Width of the third band of the optical superlattice 2.5 cos 2x − 1.5 cos 10x

An atom on the infinite line has H = −d²/dx² + V with V = 2.5 cos 2x − 1.5 cos 10x, of period π, in recoil units. Bound the width of band 3, counting the lowest as 1.

Bounds are rounded outwards (lower ones down, upper ones up). Percentages, and bounds on the width for this V, come from the printed numbers.

V is even, so by Floquet theory gap n lies between the levels aₙ and bₙ that grow out of cos nx and sin nx. Band 3 runs from max(a₂, b₂) to min(a₃, b₃), and bounding all four as below shows that these are a₂ and b₃. Subdividing the period proves V ≥ v = −3.55, against −4 from the amplitudes alone.

a₂ is the second level among 1, cos 2x, cos 4x, …, where
V × 1 = 2.5 cos 2x − 1.5 cos 10x
V cos 2x = 1.25 + 1.25 cos 4x − 0.75 cos 8x − 0.75 cos 12x
V cos 4x = 1.25 cos 2x + 0.5 cos 6x − 0.75 cos 14x
Twice the mean of f(H − E)g, for f and g up to cos 4x, is the matrix

  [−2E, 2.5, 0]
  [2.5, 4 − E, 1.25]
  [0, 1.25, 16 − E]

At E = 4.551 its pivots in Gaussian elimination (exact in sign) are −9.10, 0.136 and −0.0686. As two are negative, min–max gives a₂ < 4.551. On the omitted waves H − E ≥ q² + v − E, where q ≥ 6 is the wave number. So the Schur complement is at least the matrix minus Σ uuᵀ/(q² + v − E), with u each wave's column of couplings. For the lower bound take E = 4.536:

omitted | u | denominator
cos 6x | (0, 0, 0.5) | 36 − 3.55 − 4.536 = 27.914
cos 8x | (0, −0.75, 0) | 64 − 3.55 − 4.536 = 55.914
cos 10x | (−1.5, 0, 0) | 100 − 3.55 − 4.536 = 91.914
cos 12x | (0, −0.75, 0) | 144 − 3.55 − 4.536 = 135.914
cos 14x | (0, 0, −0.75) | 196 − 3.55 − 4.536 = 187.914

The entries that change are
(1, 1): −9.072 − 2.25/91.914 ≈ −9.0964794
(2, 2): −0.536 − 0.5625/55.914 − 0.5625/135.914 ≈ −0.5501987
(3, 3): 11.464 − 0.25/27.914 − 0.5625/187.914 ≈ 11.4520505

The pivots become −9.10, 0.137 and 0.0370. As only one is negative, a₂ ≥ 4.536.

b₃ is the second level among sin x, sin 3x, sin 5x, …, where
V sin x = −1.25 sin x + 1.25 sin 3x + 0.75 sin 9x − 0.75 sin 11x
V sin 3x = 1.25 sin x + 1.25 sin 5x + 0.75 sin 7x − 0.75 sin 13x
V sin 5x = 1.25 sin 3x + 0.75 sin 5x + 1.25 sin 7x − 0.75 sin 15x
Up to sin 5x the matrix is

  [−0.25 − E, 1.25, 0]
  [1.25, 9 − E, 1.25]
  [0, 1.25, 25.75 − E]

At E = 9.074 its pivots are −9.32, 0.0936 and −0.0212. As two are negative, b₃ < 9.074. For the lower bound take E = 9.058:

omitted | u | denominator
sin 7x | (0, 0.75, 1.25) | 49 − 3.55 − 9.058 = 36.392
sin 9x | (0.75, 0, 0) | 81 − 3.55 − 9.058 = 68.392
sin 11x | (−0.75, 0, 0) | 121 − 3.55 − 9.058 = 108.392
sin 13x | (0, −0.75, 0) | 169 − 3.55 − 9.058 = 156.392
sin 15x | (0, 0, −0.75) | 225 − 3.55 − 9.058 = 212.392

The entries that change are
(1, 1): −9.308 − 0.5625/68.392 − 0.5625/108.392 ≈ −9.321414
(2, 2): −0.058 − 0.5625/36.392 − 0.5625/156.392 ≈ −0.077053
(2, 3): 1.25 − 0.9375/36.392 ≈ 1.224239
(3, 3): 16.692 − 1.5625/36.392 − 0.5625/212.392 ≈ 16.646416

The pivots become −9.32, 0.0906 and 0.0986. As only one is negative, b₃ ≥ 9.058.

So 4.507 ≤ b₃ − a₂ ≤ 4.538. With other numbers of waves in each sector:

waves | a₂ | b₃ | uncertainty/width | time
2 | [4.48, 4.67] | [9.02, 9.17] | 7.5% | 2 ms
3 | [4.536, 4.551] | [9.058, 9.074] | 0.69% | 1 ms
4 | [4.536, 4.551] | [9.0596, 9.0634] | 0.42% | 1 ms
5 | [4.5370, 4.5422] | [9.0596, 9.0633] | 0.20% | 2 ms
6 | [4.5371, 4.5408] | [9.0596, 9.0632] | 0.16% | 2 ms
7 | [4.537252, 4.537289] | [9.059699, 9.059717] | 0.0012% | 2 ms
8 | [4.53725320, 4.53725351] | [9.05969951, 9.05970005] | 1.9×10⁻⁵% | 3 ms

The width therefore lies in [4.52244600, 4.52244685], about 90% of the free value 9 − 4.

A band's Wannier function is centred on x = 0 if its two edges have the same parity, and on π/2 otherwise (Kohn, Zak). Certified with up to 24 waves, and rounded outwards:

band | bottom | top | centre
1 | a₀ ≥ −0.693 | b₁ ≤ −0.428 | π/2
2 | a₁ ≥ 2.011 | b₂ ≤ 3.857 | π/2
3 | a₂ ≥ 4.537 | b₃ ≤ 9.060 | π/2
4 | a₃ ≥ 9.102 | b₄ ≤ 15.929 | π/2
5 | a₄ ≥ 16.115 | a₅ ≤ 24.293 | 0

Changing one amplitude:

amplitude of cos 10x | width of band 3
1.5 | [4.50, 4.51]
0 | [4.51, 4.52]
−0.75 | [4.52, 4.53]
−1.5 | [4.52, 4.53]
−3 | [4.51, 4.52]
−4.5 | [4.50, 4.51]